A donor off centre in a square quantum well in a magnetic field

An electron between hard walls at z = 0 and 0.25 has H = ½(p + A)² − 1/r, with r measured from z = 0.0625 on the axis, and A = 2.5(−y, x), in effective atomic units. In the continuum, enclose E, the lowest level with L_z = 0, measured from 8π² + 2.5.

Bounds are rounded outwards (lower ones down, upper ones up), with the costs Δ rounded down, and θ and the lowest K up. Percentages come from the printed bounds, and the one after “at most” is rounded up.

With ρ the distance in the plane, 1/r ≤ 1/ρ, and dropping the diamagnetic term gives the two-dimensional level n = 1/2, E ≥ −2 − 2.5, the last term being B(L_z − 1)/2.

Subband n is sin(nπz/0.25). The next six subbands, 2, 3, 4, 5, 6 and 7, cost 3, 8, 15, 24, 35 and 48 times 8π² more than the lowest, or at least Δ = 236, 631, 1184, 1894, 2763 and 3789. Hydrogen's ground state and the diamagnetic inequality give ⟨1/r⟩ ≤ √(2⟨K⟩) for the whole kinetic energy K. The ratio of that bound to K's excess over the threshold falls as K grows. So in the higher subbands it is greatest at their lowest K, about 319, where it's √638/236 ≤ θ = 0.11. So 0.89Δ is left after the attraction. Let V(ρ) be the elements of 1/r from the lowest subband, with V₁ the diagonal one. Keeping that subband alone, the planar well of depth V₁ bounds E from above. Completing a square with each higher subband's remaining cost gives the deeper well W = V₁ + ΣV²/(0.89Δ), which bounds it from below. The table shows three of the V. Its W sums five, unrounded, and charges the rest of the variance to the sixth Δ.
ρ | 1/ρ | V₁ | V to 2 | V to 3 | V to 4 | variance of 1/r | W | 0.99/ρ − 0.32 + 3.125ρ²
0.01 | 100 | 25.6 | 18 | 6.8 | −2.6 | 540 | 27.3 | 98.7
0.02 | 50.0 | 20.1 | 11 | 2.8 | −2.0 | 160 | 20.7 | 49.2
0.03 | 33.3 | 16.9 | 7.7 | 1.1 | −1.4 | 68 | 17.2 | 32.7
0.05 | 20.0 | 13.0 | 4.2 | 0.0050 | −0.71 | 18 | 13.1 | 19.5
0.08 | 12.5 | 9.72 | 2.0 | −0.27 | −0.25 | 4.2 | 9.74 | 12.1
0.1 | 10.0 | 8.29 | 1.3 | −0.26 | −0.12 | 1.8 | 8.30 | 9.61
0.2 | 5.00 | 4.69 | 0.27 | −0.091 | 4.4e-4 | 0.081 | 4.69 | 4.76
0.4 | 2.50 | 2.46 | 0.041 | −0.016 | 0.0022 | 0.0019 | 2.46 | 2.66
0.6 | 1.67 | 1.65 | 0.013 | −0.0052 | 8.6e-4 | 1.9e-4 | 1.65 | 2.46
1 | 1.00 | 0.997 | 0.0028 | −0.0012 | 2.1e-4 | 9.2e-6 | 0.997 | 3.80
The last column is proved to exceed W, so E ≥ −2.5 + 0.32 − 0.99²/(2·0.5²) ≥ −4.15. The mean squared separation along z is 0.0625·(7/48 − 0.5/π²) ≈ 0.005948, so far out V₁ ≈ 1/ρ − 0.00297/ρ³.

Fine staircases put V₁'s level between −2.9487 and −2.9442, so E ≤ −2.9442. All the V² add up to the variance of 1/r in the lowest subband, so W's sum can stop after a few terms, with the remainder charged to the next Δ:
terms | next Δ | lower | gap/binding | seconds
0 | 236 | −2.9603 | 0.55% | 0.4
1 | 631 | −2.9578 | 0.46% | 0.4
2 | 1184 | −2.9572 | 0.44% | 0.4
3 | 1894 | −2.9570 | 0.43% | 0.4
5 | 3789 | −2.9568 | 0.43% | 0.5
So one subband misses at most 0.43% of the binding energy, which is taken at the upper bound. The staircases' own error is 36% of the last gap.

The one-subband state has ⟨ρ⟩ ≈ 0.425 and ⟨V₁⟩ ≈ 3.41, and ⟨V²⟩/Δ is 1.6/236 ≈ 0.0068 for 2, 0.13/631 ≈ 2.1e-4 for 3, 0.037/1184 ≈ 3.1e-5 for 4, 0.17/1894 ≈ 9.0e-5 for 5 and 0.15/2763 ≈ 5.4e-5 for 6 (uncertified).

Scaling the whole geometry, with each E measured from its own subband:
width | θ | lower | upper | gap/binding
0.075 | 0.032 | −3.40611 | −3.40291 | 0.094%
0.15 | 0.064 | −3.18250 | −3.17595 | 0.21%
0.2 | 0.086 | −3.06178 | −3.05246 | 0.31%
0.25 | 0.11 | −2.9568 | −2.9442 | 0.43%
0.3 | 0.13 | −2.8640 | −2.8477 | 0.57%